Quantum free energy of a tilted double well at T = 1/3

With ħ and Boltzmann's constant 1, H = p²/2 + V on the whole line, and V = x⁴ − 3x² + (1/4)x. Bound F = −T ln Z, where Z = tr e^(−H/T).

Bounds are rounded outwards (lower ones down, upper ones up), and the gaps between them come from the printed numbers, unless stated otherwise.

Take a Gaussian state centred at −31/30 with variances 1/6 in x and 3/2 in p. By Wick, ⟨x⁴⟩ ≈ 2.29126 and ⟨x²⟩ ≈ 1.234444, so ⟨H⟩ ≈ 0.75000 + 2.29126 − 3.70333 − 0.25833 ≈ −0.9204. The variances' product is (n + ½)² = 1/4, and that Bose occupation n gives the entropy S = (n + 1)ln(n + 1) − n ln n = 0. Any state has ⟨H⟩ − TS ≥ F (Gibbs–Bogoliubov), so F ≤ −0.9204.

Oscillator states |n⟩ of frequency 74/25 about −26/25 have ⟨H⟩ ≈ 0.17120n² + 2.8301n − 0.91988, whose lowest values are −0.920, 2.081, 5.425, 9.111, 13.140. By Peierls's inequality their Boltzmann factors sum to at most Z, so all those with n ≤ 39 together give F ≤ −0.9199.

From below, V = (1/5)x² + (1/4)x − 64/25 + P with P = (x² − 8/5)² ≥ 0. Dropping P lowers every level, and leaves a harmonic well with floor −4221/1600 at −5/8 and ω² = 2/5. The floor plus T ln(2 sinh(ω/2T)), about −2.63813 + 0.26207, gives F ≥ −2.3761.

Golden–Thompson, tr e^(A+B) ≤ tr e^A e^B, puts F above its classical value: Z ≤ √(T/2π) ∫e^(−V/T). The first factor is 0.23033, and interval arithmetic puts the integral at most 1059.06, so F ≥ −1.8323. Keeping ω²(x + 2/3)²/2 with the kinetic energy, for ω = 2/3, Mehler's kernel gives Z ≤ √(ω/(2π sinh(ω/T))) ∫exp((κ(x + 2/3)² − V)/T) with κ = ω²/2 − Tω tanh(ω/2T) ≈ 0.05298. The first factor is 0.17104, and with κ unrounded the integral is at most 1217.4, so F ≥ −1.7796.

Jensen's inequality for paths about their centroid (Feynman–Hibbs) smears V with variance 1/(12T) = 1/4 into x⁴ − (3/2)x² + (1/4)x − 9/16. The same formula then bounds Z from below, with an integral of at least 46.31, so F ≤ −0.7890. Binding paths to their centroid with frequency ω = 14/5 (Feynman–Kleinert) cuts the variance to v = (T/ω²)(u coth u − 1) ≈ 0.13613, where u = ω/2T, and adds T ln(sinh u/u) − ω²v/2 ≈ 0.1569. The potential is then about x⁴ − 2.183x² + 0.25x − 0.1959. Unrounded, it gives an integral of at least 87.88, so F ≤ −1.0025.

Another split, picked for its gap in a larger basis, is V = 2x² + (1/4)x − 25/4 + P with P = (x² − 5/2)². Now keep P, and let Π project on the harmonic well's lowest states. The levels of ΠHΠ bound F from above. Replacing P by the smaller PΠ(ΠPΠ)⁻¹ΠP (Bazley–Fox) bounds it from below, and changes only finitely many harmonic levels, so the rest sum exactly. Gaps are relative to the estimated mean energy above V's minimum, Δ ≈ 1.62.
states | F ≥ | F ≤ | gap/Δ | time
2 | −1.880 | −0.273 | 99.2% | <0.01 s
4 | −1.100 | −1.011 | 5.5% | <0.01 s
6 | −1.088 | −1.038 | 3.1% | <0.01 s
8 | −1.0763 | −1.0705 | 0.36% | <0.01 s
12 | −1.07458 | −1.07403 | 0.034% | <0.01 s
16 | −1.074458 | −1.074436 | 0.0014% | <0.01 s
24 | −1.0744540 | −1.0744538 | 1.2×10⁻⁵% | <0.01 s
With 8 states the first levels lie in [−1.025, −1.018], [−0.430, −0.422], [1.39, 1.43], [3.16, 3.21], [5.22, 5.86]. With the first split, 12 states would leave an unrounded gap of 7.3% of Δ.

These are the bounds on F over a range of temperatures, with each simple method's parameters chosen anew.
T | harmonic: F ≥ | classical: F ≥ | Mehler: F ≥ | 24 states | Gaussian: F ≤ | Peierls: F ≤ | Hibbs: F ≤ | Kleinert: F ≤
4/3 | −3.447 | −2.096 | −2.063 | [−1.847, −1.846] | −1.202 | −1.418 | −1.827 | −1.835
2/3 | −2.633 | −1.730 | −1.696 | [−1.265, −1.264] | −0.927 | −0.928 | −1.177 | −1.230
1/3 | −2.377 | −1.833 | −1.780 | [−1.075, −1.074] | −0.920 | −0.919 | −0.789 | −1.002
1/6 | −2.319 | −2.056 | −1.962 | [−1.028, −1.027] | −0.920 | −0.920 | −0.497 | −0.931
1/12 | −2.312 | −2.247 | −2.106 | [−1.023, −1.022] | −0.920 | −0.920 | 0.278 | −0.921